Three-spin clusters in a Heisenberg magnet on a square with a triangular roof

Site i has spin sᵢ and spin vector Sᵢ (ħ = 1). Enclose the lowest eigenvalue E₀ of
  (a) H = 3S₁·S₂ + 3S₁·S₄ + S₁·S₅ + 3S₂·S₃ + S₂·S₅ + S₃·S₄, with all spins 1/2
  (b) H = 2S₁·S₂ + 3S₁·S₄ + 2S₁·S₅ + 3S₂·S₃ + 2S₂·S₅ + 4S₃·S₄, with all spins 1/2
  (c) H = 2S₁·S₂ + 3S₁·S₄ + 3S₁·S₅ + 3S₂·S₃ + 3S₂·S₅ + S₃·S₄, with all spins 1/2

Bounds are rounded outwards (lower ones down, upper ones up). Percentages come from the rounded numbers as printed.

(a) Giving each term its own lowest eigenvalue, E₀ ≥ −9. On the doublets of three spins ½, the swaps 2Sᵢ·Sⱼ + ½ act as reflections in mirrors 60° apart. So a cluster with couplings u, v, w has the levels −(u + v + w)/4 ± R/2, with R² = u² + v² + w² − uv − uw − vw, and a quartet at (u + v + w)/4. Split H into these parts:
  (3/2)S₁·S₂ + 3S₂·S₃ has R² = 9/4 + 9 − 9/2 = 27/4, minimum −9/8 − 3√3/4
  (1/2)S₁·S₂ + S₁·S₄ has R² = 1/4 + 1 − 1/2 = 3/4, minimum −3/8 − √3/4
  S₁·S₂ + S₁·S₅ + S₂·S₅ has R² = 1 + 1 + 1 − 1 − 1 − 1 = 0, minimum −3/4
  2S₁·S₄ + S₃·S₄ has R² = 4 + 1 − 2 = 3, minimum −3/4 − √3/2
The shared terms add up: 3/2 + 1/2 + 1 = 3 for S₁·S₂; 1 + 2 = 3 for S₁·S₄. So E₀ ≥ −3 − 3√3/2 ≥ −5.5981.

For an upper bound, take −a + 2b, where a = (1,2)(3,4), b = (1,4)(2,3) are products of singlets (↑↓ − ↓↑)/√2, with the free spin up. Between two of them, Sᵢ·Sⱼ is −3/4 or 3/4 times the overlap if their bonds link i to j in an odd or even number of steps, and otherwise 0. So
  ⟨a|H|a⟩ = (3/4)(−3 − 1) = −3
  ⟨a|b⟩ = −1/2, ⟨a|H|b⟩ = (−3/8)(−3 − 3 − 3 − 1) = 15/4
  ⟨b|H|b⟩ = (3/4)(−3 − 3) = −9/2
and ⟨H⟩ = [−3 − 4·(15/4) + 4·(−9/2)]/[1 − 4·(−1/2) + 4] = −36/7 ≤ −5.1428.

Hence −5.5981 ≤ E₀ ≤ −5.1428, a gap of 8.9% of the trial energy's depth below the spectrum's mean (at 0). Numerically (uncertified) E₀ ≈ −5.1947, so the lower bound has 89% of the slack.

(b) Term by term, E₀ ≥ −12. Split H into these parts:
  2S₁·S₂ + 2S₁·S₅ + 2S₂·S₅ has R² = 4 + 4 + 4 − 4 − 4 − 4 = 0, minimum −3/2
  3S₁·S₄ + 2S₃·S₄ has R² = 9 + 4 − 6 = 7, minimum −5/4 − √7/2
  3S₂·S₃ + 2S₃·S₄ has R² = 7, minimum −5/4 − √7/2
Here 2 + 2 = 4 for S₃·S₄. So E₀ ≥ −4 − √7 ≥ −6.6458.

For an upper bound, take the state with
  S₁ + S₃ (spin 1) and S₂ + S₄ (spin 1) coupled to spin 0, with scalar product −2
  S₅ᶻ = 1/2
In a group of sites at its largest spin p, Sᵢ acts as sᵢ/p times the group's spin, and an inner bond gives sᵢsⱼ. A bond between separate factors of the state gives ⟨Sᵢᶻ⟩⟨Sⱼᶻ⟩. This gives ⟨H⟩ = 2·(−1/2) + 3·(−1/2) + 3·(−1/2) + 4·(−1/2) = −6.

Hence −6.6458 ≤ E₀ ≤ −6, a gap of 11% of the trial energy's depth below the spectrum's mean (at 0). Numerically E₀ ≈ −6.1029, so the lower bound has 84% of the slack.

(c) Term by term, E₀ ≥ −45/4. Split H into these parts:
  2S₁·S₂ + 2S₁·S₅ + 2S₂·S₅ has R² = 0, minimum −3/2
  S₁·S₄ + (1/2)S₃·S₄ has R² = 1 + 1/4 − 1/2 = 3/4, minimum −3/8 − √3/4
  2S₁·S₄ + S₁·S₅ has R² = 4 + 1 − 2 = 3, minimum −3/4 − √3/2
  S₂·S₃ + (1/2)S₃·S₄ has R² = 3/4, minimum −3/8 − √3/4
  2S₂·S₃ + S₂·S₅ has R² = 3, minimum −3/4 − √3/2
Here 2 + 1 = 3 for S₁·S₅, S₂·S₅; 1 + 2 = 3 for S₁·S₄, S₂·S₃; 1/2 + 1/2 = 1 for S₃·S₄. So E₀ ≥ −15/4 − 3√3/2 ≥ −6.3481.

For an upper bound, take a + b + c, where a = (1,4)(2,3), b = (1,4)(2,5), c = (1,5)(2,3). Between two of them, Sᵢ·Sⱼ is −3/4 or 3/4 times the overlap if their bonds link i to j in an odd or even number of steps, and otherwise 0. So
  ⟨a|H|a⟩ = (3/4)(−3 − 3) = −9/2
  ⟨a|b⟩ = 1/2, ⟨a|H|b⟩ = (3/8)(−3 − 3 − 3) = −27/8
  ⟨a|c⟩ = 1/2, ⟨a|H|c⟩ = (3/8)(−3 − 3 − 3) = −27/8
  ⟨b|H|b⟩ = (3/4)(−3 − 3) = −9/2
  ⟨b|c⟩ = 1/4, ⟨b|H|c⟩ = (3/16)(2 − 3 − 3 − 3 − 3 + 1) = −27/16
  ⟨c|H|c⟩ = (3/4)(−3 − 3) = −9/2
and ⟨H⟩ = [−9/2 + 2·(−27/8) + 2·(−27/8) − 9/2 + 2·(−27/16) − 9/2]/[1 + 2·(1/2) + 2·(1/2) + 1 + 2·(1/4) + 1] = −243/44 ≤ −5.5227.

Hence −6.3481 ≤ E₀ ≤ −5.5227, a gap of 15% of the trial energy's depth below the spectrum's mean (at 0). Numerically E₀ ≈ −5.6041, so the lower bound has 90% of the slack.